A ground-state bootstrap for a spin-½ chain with XXZ, ZXX, XYY, YYX and XZX terms

Each site n ∈ ℤ has a spin ½, with Pauli matrices Xₙ, Yₙ, Zₙ, and

H = Σₙ [−XₙXₙ₊₁Zₙ₊₂ − ZₙXₙ₊₁Xₙ₊₂ − 0.5 (XₙYₙ₊₁Yₙ₊₂ + YₙYₙ₊₁Xₙ₊₂) − XₙZₙ₊₁Xₙ₊₂].

Without a trial state, bound ⟨XₙXₙ₊₁⟩ and the energy per site, e, in every translation-invariant ground state.

Bounds are rounded outwards (lower ones down, upper ones up). Widths and percentages come from the printed bounds.

A ground state is stationary and no local operator A can lower its energy, so ⟨[H, A]⟩ = 0 and ⟨A†[H, A]⟩ ≥ 0. Here

[H, Xₙ] = 2i(−Xₙ₋₂Xₙ₋₁Yₙ + 0.5Xₙ₋₂Yₙ₋₁Zₙ − Xₙ₋₁YₙXₙ₊₁ + 0.5Xₙ₋₁ZₙYₙ₊₁ + 0.5Yₙ₋₁ZₙXₙ₊₁ − YₙXₙ₊₁Xₙ₊₂ + 0.5ZₙYₙ₊₁Xₙ₊₂),
[H, Yₙ] = 2i(Xₙ₋₂Xₙ₋₁Xₙ − Xₙ₋₂Zₙ₋₁Zₙ − 0.5Yₙ₋₂Yₙ₋₁Zₙ − Zₙ₋₂Xₙ₋₁Zₙ + Xₙ₋₁XₙXₙ₊₁ − Xₙ₋₁ZₙZₙ₊₁ − Zₙ₋₁ZₙXₙ₊₁ + XₙXₙ₊₁Xₙ₊₂ − ZₙXₙ₊₁Zₙ₊₂ − 0.5ZₙYₙ₊₁Yₙ₊₂ − ZₙZₙ₊₁Xₙ₊₂),
[H, Zₙ] = 2i(−0.5Xₙ₋₂Yₙ₋₁Xₙ + Xₙ₋₂Zₙ₋₁Yₙ + 0.5Yₙ₋₂Yₙ₋₁Yₙ + Zₙ₋₂Xₙ₋₁Yₙ − 0.5Xₙ₋₁XₙYₙ₊₁ + Xₙ₋₁YₙZₙ₊₁ − 0.5Yₙ₋₁XₙXₙ₊₁ + Zₙ₋₁YₙXₙ₊₁ − 0.5XₙYₙ₊₁Xₙ₊₂ + YₙXₙ₊₁Zₙ₊₂ + 0.5YₙYₙ₊₁Yₙ₊₂ + YₙZₙ₊₁Xₙ₊₂).

A semidefinite program over locally translation-invariant density matrices on four spins gives only ⟨XₙXₙ₊₁⟩ ≥ −1. Each line adds one equation, or the real part of one inequality, rescaled and with its strings translated to the origin. It was picked for its gain and brevity, from up to 12 violated ones tried at that step. Its value at the previous optimum and the program's new bound follow. Any last steps that gained almost nothing are left out.
- A = 2X₁ − iY₁: ⟨16X₁X₂ + 8X₁X₃ + 14X₁X₂Z₃ + 9X₁Y₂Y₃ + 14X₁Z₂X₃ + 9Y₁Y₂X₃ + 14Z₁X₂X₃⟩ ≥ 0 (was −8.00), and now ⟨XₙXₙ₊₁⟩ ≥ −0.867.
- A = X₁Y₂: ⟨2X₁X₂ + X₁Z₂ − 2Z₁Z₂ + 2X₁X₃ + Z₁X₃ − 2Z₁Z₃ + 2X₁X₂X₃X₄ − 2X₁X₂Y₃Y₄ + X₁Y₂Z₃Y₄ − 2X₁Z₂X₃Z₄ − X₁Z₂Y₃Y₄ − 2X₁Z₂Z₃X₄⟩ = 0 (was 1.87), and now ⟨XₙXₙ₊₁⟩ ≥ −0.833.
- A = Y₁X₂: ⟨2X₁X₂ + Z₁X₂ − 2Z₁Z₂ + 2X₁X₃ + X₁Z₃ − 2Z₁Z₃ + 2X₁X₂X₃X₄ − 2X₁Z₂Z₃X₄ − 2Y₁Y₂X₃X₄ − Y₁Y₂Z₃X₄ + Y₁Z₂Y₃X₄ − 2Z₁X₂Z₃X₄⟩ = 0 (was 0.50), and now ⟨XₙXₙ₊₁⟩ ≥ −0.829.
- A = Y₁: ⟨6X₁X₂X₃ − 4X₁Z₂Z₃ − Y₁Y₂Z₃ − 4Z₁X₂Z₃ − Z₁Y₂Y₃ − 4Z₁Z₂X₃⟩ = 0 (was −0.62), and now ⟨XₙXₙ₊₁⟩ ≥ −0.827.

Starting afresh from ⟨XₙXₙ₊₁⟩ ≤ 1:
- A = X₁Y₂: ⟨2X₁X₂ + X₁Z₂ − 2Z₁Z₂ + 2X₁X₃ + Z₁X₃ − 2Z₁Z₃ + 2X₁X₂X₃X₄ − 2X₁X₂Y₃Y₄ + X₁Y₂Z₃Y₄ − 2X₁Z₂X₃Z₄ − X₁Z₂Y₃Y₄ − 2X₁Z₂Z₃X₄⟩ = 0 (was 6.00), and now ⟨XₙXₙ₊₁⟩ ≤ 0.653.

Starting afresh from e ≤ 2.206:
- A = Z₁Z₂: ⟨2X₁X₂Z₃ + X₁Y₂Y₃ + 4X₁Z₂X₃ + Y₁Y₂X₃ + 2Z₁X₂X₃⟩ ≥ 0 (was −5.81), and now e ≤ 0.633.
- A = Z₂ + 3iY₁X₂: ⟨6X₁ − 14X₁X₂Z₃ − 6X₁Y₂Y₃ − 14X₁Z₂X₃ − 15Y₁Y₂X₃ − 38Z₁X₂X₃ − 12Z₁Z₂Z₃ + 3Y₁Y₃X₄⟩ ≤ 0 (was 26.73), and now e ≤ 0.387.
- A = 3X₁Z₂ + Z₁X₂: ⟨28X₁X₂Z₃ + 14X₁Y₂Y₃ + 10X₁Z₂X₃ + 6Y₁Y₂X₃ + 12Z₁X₂X₃ − 12Z₁Z₂Z₃ + 3X₁Y₂Y₄ + 3Y₁Y₃X₄⟩ ≥ 0 (was −22.89), and now e ≤ 0.111.

The state may be averaged over complex conjugation and over the Pauli strings that commute with H, which settles many equations. With the remaining ones that fit the window (for single strings A within it), and the inequalities of all A on k adjacent spins, the bounds are as follows. Widths are those of e, relative to the estimate |e| ≈ 2.03056 from the trial state below.

spins | k | equations | ⟨XₙXₙ₊₁⟩ | e | width / |e| | time
3 | 1 | 1 | −0.903 to 0.832 | −3.163 to 0.001 | 156% | 0.06 s
4 | 2 | 5 | −0.773 to 0.641 | −2.205 to 0.001 | 109% | 0.1 s
5 | 3 | 22 | −0.562 to 0.613 | −2.1442 to −0.566 | 78% | 3 s
6 | 3 | 92 | −0.529 to 0.582 | −2.143 to −0.573 | 77% | 24 s

A matrix-product state of bond dimension 32 has ⟨XₙXₙ₊₁⟩ = 0.2336 and proves e ≤ −2.03056. On five spins:

conditions | ⟨XₙXₙ₊₁⟩
equations only | −0.745 to 0.636
equations, k = 1 | −0.710 to 0.633
equations, k = 2 | −0.683 to 0.631
equations, k = 3 | −0.562 to 0.613
e ≤ −2.03056 only | −0.183 to 0.416
equations, k = 3, e ≤ −2.03056 | −0.037 to 0.300

The interval from commutators, of width 1.175, is 2.0 times wider than the one from the trial energy, of width 0.599. On five spins positivity alone gives e ≥ −2.1454, and commutators raise that to −2.1442, closing about 1% of its gap to −2.03056. Without a trial state, the best bounds are −0.529 ≤ ⟨XₙXₙ₊₁⟩ ≤ 0.582 and −2.143 ≤ e ≤ −0.573. They come from the first table's row for six spins. The programs' certificates are not printed.